Closed walks for free fermions on a graph of six sites and seven bonds

Each site has one fermion mode, and the number of particles is free. Enclose the lowest eigenvalue E₀ of
  (a) H = (−c₁†c₂ − c₂†c₃ − c₂†c₄ − c₃†c₄ − c₃†c₅ − c₄†c₅ − c₄†c₆ + h.c.) + c₁†c₁ + c₂†c₂ − c₃†c₃ + c₄†c₄ + c₅†c₅ − c₆†c₆
  (b) H = (−3c₁†c₂ − 2c₂†c₃ − 2c₂†c₄ − 2c₃†c₄ − 2c₃†c₅ − 3c₄†c₅ − 3c₄†c₆ + h.c.)
  (c) H = (−c₁†c₂ − c₂†c₃ − c₂†c₄ − c₃†c₄ − c₃†c₅ − c₄†c₅ − c₄†c₆ + h.c.) + c₁†c₁ + c₂†c₂ + c₃†c₃ − c₄†c₄ − c₅†c₅ − c₆†c₆

Bounds, including intermediate ones, are rounded outwards (lower ones down, upper ones up). Percentages come from the rounded numbers as printed.

(a) Let T be the one-particle matrix. Filling its negative levels gives E₀ = (tr T − S)/2, with S = tr |T|. S is bounded through the traces of powers of T, which are sums over closed walks. Here tr T = 2. Applied to each site's unit vector, T, T² and T³ give
  site 1: (1, −1, 0, 0, 0, 0), (2, −2, 1, 1, 0, 0), (4, −6, 0, 2, −2, −1)
  site 2: (−1, 1, −1, −1, 0, 0), (−2, 4, 1, −1, 2, 1), (−6, 6, −6, −9, 2, 0)
  site 3: (0, −1, −1, −1, −1, 0), (1, 1, 4, 2, 1, 1), (0, −6, −8, −5, −5, −3)
  site 4: (0, −1, −1, 1, −1, −1), (1, −1, 2, 5, −1, 0), (2, −9, −5, 5, −8, −5)
  site 5: (0, 0, −1, −1, 1, 0), (0, 2, 1, −1, 3, 1), (−2, 2, −5, −8, 3, 0)
  site 6: (0, 0, 0, −1, 0, −1), (0, 1, 1, 0, 1, 2), (−1, 0, −3, −5, 0, −2)
Their squared norms add up to tr T² = 2 + 4 + 4 + 5 + 3 + 2 = 20, tr T⁴ = 10 + 27 + 24 + 32 + 16 + 7 = 116 and tr T⁶ = 61 + 193 + 159 + 224 + 106 + 39 = 782. By Hölder's inequality, √((tr T²)³/tr T⁴) ≤ S ≤ √(n tr T²) for n sites. That is √(20³/116) ≤ S ≤ √(6·20), or 8.3045 ≤ S ≤ 10.9545.

By the rows' sums of absolute values, every level has a size x between 0 and 5. Sum over the levels a polynomial that is nonnegative there, and whose only odd power is x:
  (x − 2)²(5 − x)(x + 9) = −x⁴ + 57x² − 196x + 180, so S ≤ (−116 + 57·20 + 180·6)/196 = 526/49 ≤ 10.7347
  (2x² − 8x + 7)²(2x² + 16x + 39) = 8x⁶ − 172x⁴ + 1894x² − 3584x + 1911, so S ≤ (8·782 − 172·116 + 1894·20 + 1911·6)/3584 ≤ 9.9470
  x(2x − 5)²(5 − x)(8x² + 80x + 225) = −32x⁶ + 1300x⁴ − 18125x² + 28125x, so S ≥ (32·782 − 1300·116 + 18125·20)/28125 ≥ 8.4168
Finally, E₀ = (2 − S)/2.

Hence −3.9735 ≤ E₀ ≤ −3.2084, a gap of 18% of the upper bound's depth below the spectrum's mean (at 1). Numerically (uncertified) E₀ ≈ −3.7787, so the upper bound has 75% of the slack.

(b) Here tr T = 0. Applied to each site's unit vector, T, T² and T³ give
  site 1: (0, −3, 0, 0, 0, 0), (9, 0, 6, 6, 0, 0), (0, −51, −12, −12, −30, −18)
  site 2: (−3, 0, −2, −2, 0, 0), (0, 17, 4, 4, 10, 6), (−51, −16, −62, −90, −20, −12)
  site 3: (0, −2, 0, −2, −2, 0), (6, 4, 12, 10, 6, 6), (−12, −62, −40, −68, −54, −30)
  site 4: (0, −2, −2, 0, −3, −3), (6, 4, 10, 26, 4, 0), (−12, −90, −68, −40, −98, −78)
  site 5: (0, 0, −2, −3, 0, 0), (0, 10, 6, 4, 13, 9), (−30, −20, −54, −98, −24, −12)
  site 6: (0, 0, 0, −3, 0, 0), (0, 6, 6, 0, 9, 9), (−18, −12, −30, −78, −12, 0)
So tr T² = 9 + 17 + 12 + 26 + 13 + 9 = 86, tr T⁴ = 153 + 457 + 368 + 844 + 402 + 234 = 2458 and tr T⁶ = 4113 + 15345 + 14028 + 30156 + 14540 + 7596 = 85778. By Hölder's inequality, √(86³/2458) ≤ S ≤ √(6·86), or 16.0863 ≤ S ≤ 22.7157.

Now x ≤ 10:
  (2x − 7)²(10 − x)(x + 17) = −4x⁴ + 827x² − 5103x + 8330, so S ≤ (−4·2458 + 827·86 + 8330·6)/5103 ≤ 21.8049
  (x² − 8x + 12)²(x² + 16x + 76) = x⁶ − 92x⁴ + 3760x² − 12288x + 10944, so S ≤ (85778 − 92·2458 + 3760·86 + 10944·6)/12288 ≤ 20.2365
  x(x − 5)²(10 − x)(2x² + 40x + 225) = −2x⁶ + 325x⁴ − 18125x² + 56250x, so S ≥ (2·85778 − 325·2458 + 18125·86)/56250 ≥ 16.5592
Finally, E₀ = −S/2.

Hence −10.1183 ≤ E₀ ≤ −8.2796, a gap of 22% of the upper bound's depth below the spectrum's mean (at 0). Numerically E₀ ≈ −9.7707, so the upper bound has 81% of the slack.

(c) Here tr T = 0. Applied to each site's unit vector, T, T² and T³ give
  site 1: (1, −1, 0, 0, 0, 0), (2, −2, 1, 1, 0, 0), (4, −6, 2, 0, −2, −1)
  site 2: (−1, 1, −1, −1, 0, 0), (−2, 4, −1, 1, 2, 1), (−6, 6, −8, −7, −2, −2)
  site 3: (0, −1, 1, −1, −1, 0), (1, −1, 4, 2, 1, 1), (2, −8, 2, −7, −7, −3)
  site 4: (0, −1, −1, −1, −1, −1), (1, 1, 2, 5, 3, 2), (0, −7, −7, −13, −10, −7)
  site 5: (0, 0, −1, −1, −1, 0), (0, 2, 1, 3, 3, 1), (−2, −2, −7, −10, −7, −4)
  site 6: (0, 0, 0, −1, 0, −1), (0, 1, 1, 2, 1, 2), (−1, −2, −3, −7, −4, −4)
So tr T² = 2 + 4 + 4 + 5 + 3 + 2 = 20, tr T⁴ = 10 + 27 + 24 + 44 + 24 + 11 = 140 and tr T⁶ = 61 + 193 + 179 + 416 + 222 + 95 = 1166. By Hölder's inequality, √(20³/140) ≤ S ≤ √(6·20), or 7.5592 ≤ S ≤ 10.9545.

Now x ≤ 5:
  (2x − 3)²(5 − x)(x + 8) = −4x⁴ + 187x² − 507x + 360, so S ≤ (−4·140 + 187·20 + 360·6)/507 = 1780/169 ≤ 10.5326
  (x² − 4x + 3)²(x² + 8x + 19) = x⁶ − 23x⁴ + 235x² − 384x + 171, so S ≤ (1166 − 23·140 + 235·20 + 171·6)/384 = 153/16 = 9.5625
  x(2x − 5)²(5 − x)(8x² + 80x + 225) = −32x⁶ + 1300x⁴ − 18125x² + 28125x, so S ≥ (32·1166 − 1300·140 + 18125·20)/28125 ≥ 7.7444
Finally, E₀ = −S/2.

Hence −4.7813 ≤ E₀ ≤ −3.8722, a gap of 23% of the upper bound's depth below the spectrum's mean (at 0). Numerically E₀ ≈ −4.6171, so the upper bound has 82% of the slack.